Bounds from closed walks for the Hubbard model on the chain at n = 1

Spin-½ electrons move on an infinite one-dimensional lattice. The bonds are j–(j+1). Each site has two bonds.

  H = −Σ_bonds t T_ij + Σ_sites U d_i,

with T_ij = Σ_σ (c†_iσ c_jσ + h.c.), n_i = n_i↑ + n_i↓ and d_i = n_i↑ n_i↓. Here t = 1 and U = 4. There is n = 1 electron per site, and e is the ground-state energy per site. What do closed walks prove about e and ⟨d⟩?

Bounds are rounded outwards (lower ones down, upper ones up), and quadrature weights so that they add up to 1. Gaps come from the printed bounds, as does the percentage after “at least”, which is rounded down.

The Langer–Mattis bound. The lattice is bipartite, so averaging over particle–hole conjugation makes every ⟨n_iσ⟩ = ½. Then b_iσ = (2n_i,−σ − 1)c_iσ has {b, b†} = 1 and ⟨{c, b†}⟩ = 0, so c and b obey Pauli's principle as two orbitals would. Since d = (c†b + b†c)/4 + n_σ/2, H is quadratic in them apart from U/4 per site, and a level ε of the hopping matrix gives the block [[ε, 0.5], [0.5, 0]] for each spin. Filling the negative levels gives
  e ≥ 1 − avg √(ε² + 1),
where avg is the mean over that matrix's spectrum. The Fermi sea in a staggered magnetic field ±Δ has ⟨d_i⟩ = ¼ − m_i², m_i being its staggered shift of ⟨n_i↑⟩. With |U|m² ≥ 2Δm − Δ²/|U|,
  e ≤ 1 + Δ²/4 − avg √(ε² + Δ²).

The band is ε = −2 cos k. Let w count the walks of j steps to each site. Then Σw², averaged over the start, is M_2j = avg ε^2j.
  From the origin, by j:
    1: 1 on (−1), (1). Σw² = 2.
    2: 2 on (0); 1 on (−2), (2). Σw² = 6.
    3: 3 on (−1), (1); 1 on (−3), (3). Σw² = 20.
    4: 6 on (0); 4 on (−2), (2); 1 on (−4), (4). Σw² = 70.
    5: 10 on (−1), (1); 5 on (−3), (3); 1 on (−5), (5). Σw² = 252.
    6: 20 on (0); 15 on (−2), (2); 6 on (−4), (4); 1 on (−6), (6). Σw² = 924.
So M_2 = 2, M_4 = 6, M_6 = 20, M_8 = 70, M_10 = 252 and M_12 = 924.

In x = ε², the square root has negative even derivatives and positive odd ones. So Gauss's quadrature overestimates its mean, and Radau's, with an extra node at x = 0, underestimates it.
  One Gauss node, at M_2: e ≥ 1 − √(2 + 1) ≥ −0.7321.
  One Radau node, at M_4/M_2 = 3 with weight M_2²/M_4 = 2/3, and Δ = 1.6: 1 + 0.64 − (1/3) × 1.6 − (2/3)√(3 + 2.56) gives e ≤ −0.4653.
More nodes are zeros of the orthogonal polynomials P_(j+1) = εP_j − a_j P_(j−1), with a_j = 2, 1, 1, 1, 1, 1. Each sum is of weight × square root, and its bound is certified from unrounded values.
  Gauss, to M_6: x² − 4x + 2 = 0 at 0.58579 and 3.41421; 0.50000 × 1.25928 + 0.50000 × 2.10100 ≈ 1.68014, so e ≥ −0.6802.
  Radau, to M_8, Δ = 1.5: x² − 5x + 5 = 0 at 1.38197 and 3.61803; 0.20000 × 1.50000 + 0.40000 × 1.90577 + 0.40000 × 2.42240 ≈ 2.03127, so e ≤ −0.4687.
  Gauss, to M_10: x³ − 6x² + 9x − 2 = 0 at 0.267949, 2.000000 and 3.732051; 0.333334 × 1.126032 + 0.333333 × 1.732051 + 0.333333 × 2.175328 ≈ 1.677803, so e ≥ −0.6779.
  Radau, to M_12, Δ = 1.5: x³ − 7x² + 14x − 7 = 0 at 0.75302, 2.44504 and 3.80194; 0.14286 × 1.50000 + 0.28572 × 1.73292 + 0.28571 × 2.16680 + 0.28571 × 2.46007 ≈ 2.03136, so e ≤ −0.4688.
Walks of 16, 24 or 32 steps give −0.6777 ≤ e ≤ −0.4688, in <0.1 s. By Radau's rule the lower formula is at most −0.6776.

Anderson's bound instead spreads one cell of H − μN over equivalent terms of an operator h on the sites 0 1 2 3 4 5, numbered from 1, and takes its lowest level over all particle numbers. The best weights, at μ = 2.02, round to
  h = −0.17(T_12 + T_56)/2 − 0.5(T_23 + T_45)/2 − 0.33 T_34 + 0.06(d_1 + d_6)/2 + 1.33(d_2 + d_5)/2 + 2.61(d_3 + d_4)/2 − 0.04(n_1 + n_6)/2 − 0.67(n_2 + n_5)/2 − 1.31(n_3 + n_4)/2.
With 0, 1, 2, … electrons the lowest levels are about 0.00, −1.07, −1.85, −2.26, −2.56, −2.598, −2.632, −2.607, −2.58, −2.28, −1.88, −1.11, −0.04. The proved minimum gives e ≥ −2.6317 + 2.02 = −0.6117.
Below, U varies, and the best bounds' gap is relative to |upper bound|.
U | Langer–Mattis | cluster | upper bound | gap
1 | −1.0628 | −1.1003 | −1.0212 | 4.1%
2 | −0.9029 | −0.9017 | −0.7825 | 15%
4 | −0.6777 | −0.6117 | −0.4688 | 30%
8 | −0.4321 | −0.3417 | −0.2458 | 39%
16 | −0.2394 | −0.1769 | −0.1244 | 42%
The cluster is better at U = 2, 4, 8 and 16. At large U the two formulas tend to −4/|U| and −2/|U|.

At U = 4, a matrix-product state of bond dimension 100 improves the upper bound to −0.5737, so at least 50% of the gap between the two 32-step bounds lies on the upper side. Thus −0.6117 ≤ e ≤ −0.5737. The lower bound comes from the cluster, as worked above. Since e is concave in U with slope ⟨d⟩, the chord to U = 8 gives ⟨d⟩ ≥ (−0.3417 + 0.5737)/4 ≥ 0.058, and that to U = 1 gives ⟨d⟩ ≤ (−0.5737 + 1.0628)/3 ≤ 0.164. Uncertified, the lower formula's slope is 0.089, and the best trial state has 0.100.